Three qubits on a chain with XY exchange, and one mode with transverse coupling

With Pauli matrices X, Y, Z and an untruncated oscillator a, in units of a's quantum,
H = 1.5(Z₁ + Z₂ + Z₃) + 0.5(X₁X₂ + Y₁Y₂ + X₂X₃ + Y₂Y₃) + a†a + 0.4X₂(a + a†).
Bound the ground energy E from below, by sums of squares and by constraints on the ground state's moments.

Bounds are rounded outwards (lower ones down, upper ones up). Gaps and percentages come from the printed numbers.

H is real and commutes with Z₁Z₂Z₃(−1)^(a†a) and the relabelling (3 → 1, 1 → 3). A Ritz state with up to 6 quanta gives E ≤ −4.54732288, which is S ≈ 0.0473 below the uncoupled level at −4.500. Dropping the square A†A with A = 0.4X₂ + a leaves −0.16 + 1.5(Z₁ + Z₂ + Z₃) + 0.5(X₁X₂ + Y₁Y₂ + X₂X₃ + Y₂Y₃), so E ≥ −4.6600, a gap of 2.4 S.

Any other squares A†A may be dropped too, if what remains acts on the qubits alone. Letting A combine a, a† and qubit operators of the same symmetry gives −4.54830, closing 99% of that gap. Further terms in A, the best pair first, with the runners-up in brackets:
Z₁Z₂Z₃a and Z₁Z₂Z₃a†: −4.547351, 99.98% closed (in their place, the pair with Z₂a would reach about −4.547388 and that with Z₁Z₃a −4.548179).

Pruned and rounded, such a certificate is H = R + Σ Qᵢⱼvᵢ†vⱼ, with Q positive semidefinite and given by its lower triangle:
v = (X₂, iY₂, a, a†),
Q = [0.619; −0.583, 0.565; 0.263, −0.137, 0.965; 0.137, −0.137, 0, 0.035].
Expanding reproduces H's terms with oscillators, here up to adjoints and relabelling:
X₂a: 0.263 + 0.137 = 0.4
a†a: 0.965 + 0.035 = 1
iY₂a: 0.137 − 0.137 = 0
What remains is R = −1.219 + 1.5(Z₁ + Z₃) + 0.334Z₂ + 0.5(X₁X₂ + Y₁Y₂ + X₂X₃ + Y₂Y₃), whose lowest eigenvalue gives E ≥ −4.553. This short version closes 95% of the first gap.

Allowing every A that is linear in the oscillator is the same as minimizing ⟨H⟩ over moments of degree 2 with all ⟨A†A⟩ ≥ 0, and gives −4.54732289. An eigenstate also has ⟨[H, O]⟩ = 0.
A ground state has ⟨O†[H, O]⟩ ≥ 0 as well, since O cannot lower its energy. One case limits the fourth moment:
O = a²: ⟨0.8X₂a†²a + 2a†²a²⟩ ≤ 0.

With O running over the products whose commutator fits the degree, and ⟨Oᵢ†[H, Oⱼ]⟩ a positive matrix, these constraints leave the bound at −4.54732289, a gap of 2.1e-7 S, both at degree 2 (67 moments, 0.2 s) and at degree 4 (161 moments, 2 s). The solver's residuals are bounded with the ground state's ‖aᵏψ‖ ≤ 0.4ᵏ, which follows from taking those powers for O. Maximizing ⟨H⟩ under all the constraints gives E ≤ −4.5473227 with no trial state.

With ⟨H⟩ held below the Ritz bound, the squares and commutators of degree 4, with the limits on fourth moments, enclose these moments of the equal mixture of ground states:
moment | optimum with squares of degree 2 (uncertified) | proved
⟨Z₁⟩ | −0.998 | [−0.9983, −0.9982]
⟨Z₂⟩ | −0.972 | [−0.9724, −0.9723]
⟨X₁X₂⟩ | −0.011 | [−0.0112, −0.0111]
⟨Y₁Y₂⟩ | −0.003 | [−0.0027, −0.0026]
⟨X₂a⟩ | −0.123 | [−0.1226, −0.1225]
⟨a²⟩ | 0.049 | [0.0490, 0.0491]
⟨a†a⟩ | 0.018 | [0.0178, 0.0179]